A wire network of four cells at flux 3/8 per square

· 1 1 · ·
· 2 1 · ·
2 2 1 3 4
2 2 2 · ·
2 · 2 · ·

Equal digits mark the unit squares of one cell, and thin wires follow the cells' outlines. With f = 3/8 flux quanta per square, bound the lowest eigenvalue λ of (−i d/ds − a)², where a is the vector potential along a wire and junctions are Kirchhoff. In a superconductor, λ sets the Little–Parks shift of Tc.

Bounds are rounded outwards (lower ones down, upper ones up). Percentages come from the printed bounds.

From the picture's lower left corner, the junctions are at A(1, 4), B(3, 3), C(4, 3), D(3, 2), E(4, 2). A ring of length P whose flux is δ from an integer costs at least (2πδ/P)². Share out each wire's kinetic energy among rings:

cells enclosed | wires | P | flux | level | share | share×level ≥
1 | AB AD BD | 10 | 3/2 | π²/100 | 1/5 | 0.0197
3 | BC BD CE DE | 4 | 3/8 | 9π²/256 | 1/10 | 0.0346
4 | CE CE′ | 4 | 3/8 | 9π²/256 | 1/10 | 0.0346
1, 2 | AB AD′ BD | 18 | 9/2 | π²/324 | 7/10 | 0.0213
1, 3, 4 | AB AD BC CE′ DE | 14 | 9/4 | π²/784 | 1/10 | 0.0012

No wire's shares may exceed 1 in all, and each wire collects share×level from every ring through it. The phase θ is for later.

wire | cells beside it | ℓ | θ = 2πf∫x dy | share used | cost per probability
AB | 1 | 5 | −15π/4 | 1 | 0.0197 + 0.0213 + 0.0012 = 0.0422
AD | 1, 2 | 4 | −3π | 3/10 | 0.0197 + 0.0012 = 0.0209
AD′ | 2 | 12 | 3π | 7/10 | 0.0213
BC | 3 | 1 | 0 | 1/5 | 0.0346 + 0.0012 = 0.0358
BD | 1, 3 | 1 | −9π/4 | 1 | 0.0197 + 0.0346 + 0.0213 = 0.0756
CE | 3, 4 | 1 | −3π | 1/5 | 0.0346 + 0.0346 = 0.0692
CE′ | 4 | 3 | −15π/4 | 1/5 | 0.0346 + 0.0012 = 0.0358
DE | 3 | 1 | 0 | 1/5 | 0.0346 + 0.0012 = 0.0358

The cheapest wire bounds the whole, so λ ≥ 0.0209, set by AD. From above, London's trial state has constant modulus. If its phase winds (2, 3, 0, 0) times around the cells, its loop currents 2πj obey Kirchhoff's equations, with lengths as resistances and winding − flux as the source:

10j₁ − 4j₂ − j₃ = 2 − 3/2
−4j₁ + 16j₂ = 3 − 3
−j₁ + 4j₃ − j₄ = −3/8
−j₃ + 4j₄ = −3/8

Thus j ≈ (0.04294, 0.01073, −0.11355, −0.12214), and Σj×(right side) ≈ 0.10985. Times 4π², over the total length 28, this gives λ ≤ 0.1549. The windings (1, 3, 1, 0) give the next-lowest value, 0.1765.

Solving on each wire gives an exact count. The levels below k² number Σ⌊kℓ/π⌋ plus the negative pivots of the Hermitian matrix with diagonal Σ cot kℓ and off-diagonals −Σexp(iθ)/sin kℓ.

Here every kℓ is below π, so only the pivots count.

k | pivots, A to E | count
0.1884 | 0.968, 9.64, 9.11, 2.42, 0.055 | 0
0.1885 | 0.964, 9.63, 9.10, 2.38, −0.100 | 1

The count gives 0.035494 ≤ λ ≤ 0.035533. The rings reach 59% of that upper bound, and London's exceeds it by 336%.

The three methods at this and other fields:

flux f | rings' bound, best shares | λ | London's bound | windings
1/16 | 0.0150 | 0.0278 to 0.0279 | 0.0292 | (0, 1, 0, 0)
1/8 | 0.0205 | 0.0306 to 0.0307 | 0.0487 | (1, 1, 0, 0)
3/16 | 0.0224 | 0.0405 to 0.0406 | 0.0558 | (1, 1, 0, 0)
1/4 | 0.0135 | 0.0237 to 0.0238 | 0.0599 | (1, 2, 0, 0)
3/8 | 0.0220 | 0.035494 to 0.035533 | 0.155 | (2, 3, 0, 0)
1/2 | 0.0171 | 0.0268 to 0.0269 | 0.143 | (2, 4, 0, 1)